Weighted clusters for the spin-1/2 Heisenberg model in a field on the rhombohedral lattice, J = (1, 0.5), h = 4

Spins 1/2 sit on the infinite rhombohedral lattice (triangular layers in ABC stacking). Its 3D cell has one site (A), and A(1,−1,0) is A shifted by (1,−1,0) cells. Each cell's six bonds form two symmetry classes:
class 1, J₁ = 1: A–A(1,−1,0), A–A(1,0,1), A–A(0,1,1) (in a layer, making sheets)
class 2, J₂ = 0.5: A–A(1,0,0), A–A(0,1,0), A–A(0,0,1) (between layers, making a connected net)
H = Σ J Sᵢ·Sⱼ − h Σ Sᶻᵢ counts each bond once, with h = 4 and ħ = 1. Bound the ground-state energy per site, e.

Bounds are rounded outwards (lower ones down, upper ones up), and a tiny safety margin can shift even round values. Unless stated otherwise, gaps and percentages come from the printed numbers.

Let c₁, c₂ be the means of ⟨S·S⟩ over each class and m that of ⟨Sᶻ⟩ over the sites. Then e = 3c₁ + 1.5 c₂ − 4m. Let each bond take the field (4/9)|J| from each end. One bond splits by its total Sᶻ, with levels −0.75, 0.25, −7/36, 25/36 in class 1; −0.375, 0.125, −7/72, 25/72 in class 2. Term by term, e ≥ −3 × 0.75 − 3 × 0.375 = −3.3750.

Any state bounds e from above. These repeat a unit along the given cell vectors, perhaps with commuting or disjoint gates on top, so that interval arithmetic can evaluate them on the infinite lattice.
optimized unit | repeated by | e ≤
seven unentangled spins | (1,2,1) (1,0,2) (1,−1,−1) | −1.0551
seven spins with 42 commuting gates exp(−iθSᶻSᶻ), one a bond, in local axes | (1,2,1) (1,0,2) (1,−1,−1) | −1.1074
one 14-site cluster | (2,−1,1) (1,−1,−2) (0,3,1) | −1.0939
one 14-site cluster joined by two 4-site and two 3-site gates | (2,−1,1) (1,−1,−2) (0,3,1) | −1.1092

For Anderson's cluster bound, spread one cell's total couplings, 3 for c₁, 1.5 for c₂ and −4 for m, over the matching terms in a cluster, to make an operator W. Averaged over its symmetry copies, ⟨W⟩ = e in the ground state, so e ≥ λ for its lowest eigenvalue λ. The weights can be tuned, and other terms added with weights that cancel over equivalent places, since neither changes that average. These are six of 50 clusters tried with tuned weights, each the best trade-off of bound and simplicity in its size range, except III, picked as a weaker contrast:
I, a triangle with two of its 22 neighbours: A, A(1,0,0), A(0,0,−1), A(0,1,0), A(1,−1,−1)
II, a tetrahedron with three of its 24 neighbours: A, A(1,0,0), A(0,1,0), A(0,0,−1), A(1,1,1), A(1,−1,−1), A(−1,1,−1)
III, a tetrahedron with three of its 24 neighbours and one further site: A, A(1,0,0), A(0,1,0), A(0,0,−1), A(1,1,0), A(1,0,−1), A(0,1,−1), A(1,1,−1)
IV, a class-1 triangle with six of its 22 neighbours: A, A(1,−1,0), A(0,−1,−1), A(1,0,0), A(0,0,−1), A(1,−1,−1), A(1,0,1), A(−1,0,−1), A(1,−2,−1)
V, a class-1 triangle with nine of its 22 neighbours: A, A(1,−1,0), A(0,−1,−1), A(1,0,0), A(0,0,−1), A(1,−1,−1), A(1,0,1), A(−1,0,−1), A(1,−2,−1), A(0,1,0), A(2,−1,0), A(0,−1,−2)
VI, a triangle with eleven of its 22 neighbours: A, A(1,0,0), A(0,0,−1), A(0,1,0), A(1,−1,−1), A(1,−1,0), A(0,−1,−1), A(0,−1,0), A(1,0,1), A(−1,0,−1), A(−1,1,0), A(0,1,1), A(−1,0,0), A(0,0,1)

The table has certified lower bounds on e, with the number of free weights in brackets. The gap is from a row's best bound to the best trial state's energy, relative to that energy's magnitude, 1.1092.
cluster | sites | bonds by class | equal weights | tuned weights | added pair terms | added three-site terms | gap | seconds
I | 5 | 5+3 | −1.5480 | −1.3672 (6) | −1.3656 (12) | −1.3488 (21) | 22% | 0.2
II | 7 | 9+3 | −1.6416 | −1.3316 (3) | −1.3314 (5) | −1.3314 (9) | 20% | 0.6
III | 8 | 6+12 | −1.7151 | −1.4018 (2) | −1.4007 (4) | −1.3878 (8) | 25% | 1
IV | 9 | 12+9 | −1.4146 | −1.2762 (5) | −1.2754 (11) | −1.2627 (32) | 14% | 1
V | 12 | 18+12 | −1.4820 | −1.2514 (3) | −1.2500 (9) | −1.2361 (29) | 11% | 6
VI | 14 | 20+20 | −1.4111 | −1.2446 (29) | −1.2367 (111) | not run | 11% | 48
On V, tuned weights close 62% of the gap from −1.4820, added pair terms 0.38% and added three-site terms 3.7%. The 7 sites of II beat the 8 of III by 0.0564.

Number the sites of V from 1 to 12. Each row's terms share its weight evenly.
for | terms | equal weight | mean in a ground state of that W | tuned weight
c₁ | 1–2, 1–3, 2–3, 4–5, 4–6, 5–6 | 1 | −0.232 | 1.49
c₁ | 1–7, 1–8, 2–7, 2–9, 3–8, 3–9, 4–10, 4–11, 5–10, 5–12, 6–11, 6–12 | 2 | −0.042 | 1.51
c₂ | 1–4, 1–5, 2–4, 2–6, 3–5, 3–6 | 0.75 | −0.233 | 1.024
c₂ | 1–10, 2–11, 3–12, 4–7, 5–8, 6–9 | 0.75 | 0.011 | 0.476
m | 1, 2, 3, 4, 5, 6 | −2 | 0.019 | −3.167
m | 7, 8, 9, 10, 11, 12 | −2 | 0.481 | −0.833
Equal weights let m be 0.019 on site 1 but 0.481 on the equivalent site 7. Tuning gives these two terms the weights −0.53 and −0.14, and both means become 0.251 in a mixture of the tuned W's lowest states. For total Sᶻ = 2, 3, 4, 5, 6, W's lowest levels are −1.2513, −1.2412, −1.2514, −1.1434, −0.8750, and no other sector goes below the least of them. With these rounded weights, interval Cholesky factorization proves W ≥ −1.2515, so e ≥ −1.2515. The table's −1.2514 comes from a separate certificate, with the weights tuned to seven decimals.

That optimum still tells apart operators that the lattice makes equivalent. Added terms equalize the sets (a) and (b) in turn, each the best of up to four tried, using two of the six further free weights.
set | added terms | mean just before its turn | weight
(a) | Sᶻ₁Sᶻ₆, Sᶻ₃Sᶻ₄, Sᶻ₂Sᶻ₅ | 0.117 | −0.0981
(a) | Sᶻ₇Sᶻ₁₁, Sᶻ₈Sᶻ₁₀, Sᶻ₈Sᶻ₁₂, Sᶻ₉Sᶻ₁₁, Sᶻ₇Sᶻ₁₀, Sᶻ₉Sᶻ₁₂ | 0.135 | 0.0981
(b) | Sᶻ₁Sᶻ₂, Sᶻ₁Sᶻ₃, Sᶻ₂Sᶻ₃, Sᶻ₄Sᶻ₅, Sᶻ₅Sᶻ₆, Sᶻ₄Sᶻ₆ | 0.007 | −0.5239
(b) | Sᶻ₁Sᶻ₇, Sᶻ₂Sᶻ₇, Sᶻ₃Sᶻ₉, Sᶻ₄Sᶻ₁₁, Sᶻ₅Sᶻ₁₀, Sᶻ₆Sᶻ₁₁, Sᶻ₁Sᶻ₈, Sᶻ₃Sᶻ₈, Sᶻ₂Sᶻ₉, Sᶻ₄Sᶻ₁₀, Sᶻ₅Sᶻ₁₂, Sᶻ₆Sᶻ₁₂ | 0.008 | 0.5239
The six earlier weights are now 1.5922, 1.4078, 1.0165, 0.4835, −2.9755, −1.0245. With this rounding, W ≥ −1.2502, so e ≥ −1.2502, a gain of 0.0013. With unrounded weights, the two steps bring 72% and 28% of the gain. The table's −1.2500 comes from a separate certificate, with all nine free weights tuned to seven decimals.

The best lower bound is the table's entry for V with added three-site terms, whose certificate isn't printed. So −1.2361 ≤ e ≤ −1.1092, which is 0.0541 to 0.1810 below the unentangled state's −1.0551. Diagonalizing 15 sites with periods (2,−1,2) (1,2,1) (1,−1,−2) gives an uncertified −1.1095.
uncertified mean | optimum of cluster V | best trial state | difference × coefficient in e
c₁ | −0.0762 | −0.0084 | 0.2034
c₂ | 0.0202 | 0.0597 | 0.0593
m | 0.2595 | 0.2934 | −0.1356
The last column adds up to 0.1271, which differs from cluster V's gap of 0.1269 owing to rounding.

Retuning cluster V, without added terms, at other values of h gives these bounds, beside its uncertified means:
h | e ≥ | c₁ | c₂ | m
1 | −0.8028 | −0.22 | −0.07 | 0.04
2 | −0.8833 | −0.18 | −0.06 | 0.12
3 | −1.0355 | −0.16 | −0.03 | 0.17
5 | −1.5360 | 0.01 | 0.05 | 0.33
6 | −1.8869 | 0.10 | 0.13 | 0.40
8 | −2.8751 | 0.25 | 0.25 | 0.50
Used as a trial state at another h, the original ground state has energy e + (−m)(h − 4), which can't be below that row's bound. Since e ≤ −1.1092, h = 6 gives m ≤ (−1.8869 + 1.1092)/(−2) ≤ 0.389 and h = 2 gives m ≥ (−0.8833 + 1.1092)/2 ≥ 0.112.